Bound states of a network with five attractive vertices and four leads

The wires are AB, AC, BG, CD, CE, DF, EF, EG, EH, HI of length 1. Half-infinite leads start at D, E, G and I. A continuous ψ has the energy ∫ψ′² + Σαψ(vertex)², with α = −3 at C, E and H; α = −2 at F and G; α = 0 at D; α = 2 at A, B and I. Count the levels λ = −κ² below the continuum, and bound them.

Bounds on λ and κ are rounded outwards (lower ones down, upper ones up), and for the supersolution κ coth κℓ is rounded down and κ/sinh κℓ up. Percentages and factors come from the printed bounds, and are rounded up.

For given vertex values, named after the vertices, the least energy is approached with ψ linear on the wires and nearly constant on the leads:

4A² + 4B² + 2D² + E² − H² + 3I² − 2AB − 2AC − 2BG − 2CD − 2CE − 2DF − 2EF − 2EG − 2EH − 2HI
= 3(I − H/3)² − (4/3)(H + 3E/4)² + 4(A − B/4 − C/4)² + (15/4)(B − C/15 − 4G/15)² + 2(D − C/2 − F/2)² − (1/2)(F + C + 2E)² − (4/15)(C + G/4)² + (15/4)(E − 4G/15)² − (31/60)G².

With four negative squares, there are exactly four negative levels.

Cutting every wire at its midpoint lowers all levels, and forcing ψ = 0 at a vertex's neighbours raises the lowest. Either way, each attractive vertex is left at the centre of a star, whose κ solves one equation.

vertex | cut star | pinned star
C | κ[3 tanh(κ/2)] = 3, κ ≤ 1.544 | unbound: Σ1/ℓ = 3 ≥ 3
E | κ[1 + 4 tanh(κ/2)] = 3, κ ≤ 1.034 | unbound: Σ1/ℓ = 4 ≥ 3
F | κ[2 tanh(κ/2)] = 2, κ ≤ 1.544 | unbound: Σ1/ℓ = 2 ≥ 2
G | κ[1 + 2 tanh(κ/2)] = 2, κ ≤ 1.028 | unbound: Σ1/ℓ = 2 ≥ 2
H | κ[2 tanh(κ/2)] = 3, κ ≤ 1.981 | κ[2 coth(κ)] = 3, κ ≥ 1.28

So −3.93 ≤ λ₁ ≤ −1.63.

For given vertex values, the least energy plus κ²∫ψ² is a quadratic form. Its matrix Q has the diagonal α + κ×(leads) + Σκ coth κℓ and the off-diagonals −κ/sinh κℓ. At κ = 1.46, (κ coth κℓ, κ/sinh κℓ) is (1.626, 0.717) for ℓ = 1. Rounded down and applied to (1, 1, 5, 2, 10, 7, 3, 52, 8), Q gives

A: 5.252×1 − 0.717×(1 + 5) = 0.95
B: 5.252×1 − 0.717×(1 + 3) = 2.384
C: 1.878×5 − 0.717×(1 + 2 + 10) = 0.069
D: 4.712×2 − 0.717×(5 + 7) = 0.82
E: 4.964×10 − 0.717×(5 + 7 + 3 + 52) = 1.601
F: 1.252×7 − 0.717×(2 + 10) = 0.16
G: 2.712×3 − 0.717×(1 + 10) = 0.249
H: 0.252×52 − 0.717×(10 + 8) = 0.198
I: 5.086×8 − 0.717×52 = 3.404

Such a positive vector with no negative row (a supersolution) makes Q positive semidefinite, so λ₁ ≥ −2.1316. In general Q has one negative pivot for each level below −κ². Take the pivots from A to I.

At κ = 1.45 they are 5.24, 5.14, 1.76, 4.39, 4.61, 0.992, 2.46, 0.104, 0.093, and at 1.449 the negative one is I's −0.0040, so −2.1025 ≤ λ₁ ≤ −2.0996.
At κ = 1.024 they are 4.65, 4.50, 0.823, 2.81, 2.20, −0.153, 2.50, 0.170, 0.157, and at 1.023 the negative ones are F's −0.16 and I's −0.18, so −1.0486 ≤ λ₂ ≤ −1.0465.
At κ = 0.378 they are 4.09, 3.86, −0.105, 11.5, 3.51, −0.00097, 0.049, 2.24, 3.00, and at 0.377 the negative ones are C's −0.11, F's −0.0022 and I's −1.8, so −0.14289 ≤ λ₃ ≤ −0.14212.
At κ = 0.346 they are 4.08, 3.84, −0.131, 9.75, 3.33, −0.037, −0.036, 0.290, 0.073, and at 0.345 the negative ones are C's −0.13, F's −0.038, G's −0.038 and I's −0.91, so −0.11972 ≤ λ₄ ≤ −0.11902.

Against those upper bounds, κ² of the deepest cut stars overstates the binding energies by at most 87%, a factor of 2.3, a factor of 17 and a factor of 9.0, and the supersolution, with κ set just above the numerical ground state's, overstates the first by at most 1.6%.

With R the inverse of the zero-energy form's matrix, changing one α by −1/Rᵥᵥ makes that form singular, and a level passes through zero.

vertex | α | Rᵥᵥ | the count becomes
A | 2 | 0 | 4 for every α
B | 2 | 4/31 | 5 for α < −23/4
C | −3 | −120/31 | 3 for α ≥ −329/120 ≈ −2.74
D | 0 | 4/31 | 5 for α < −31/4
E | −3 | 4/31 | 5 for α < −43/4
F | −2 | −150/31 | 3 for α ≥ −269/150 ≈ −1.79
G | −2 | −60/31 | 3 for α ≥ −89/60 ≈ −1.48
H | −3 | −21/31 | 3 for α ≥ −32/21 ≈ −1.52
I | 2 | 8/31 | 5 for α < −15/8 ≈ −1.88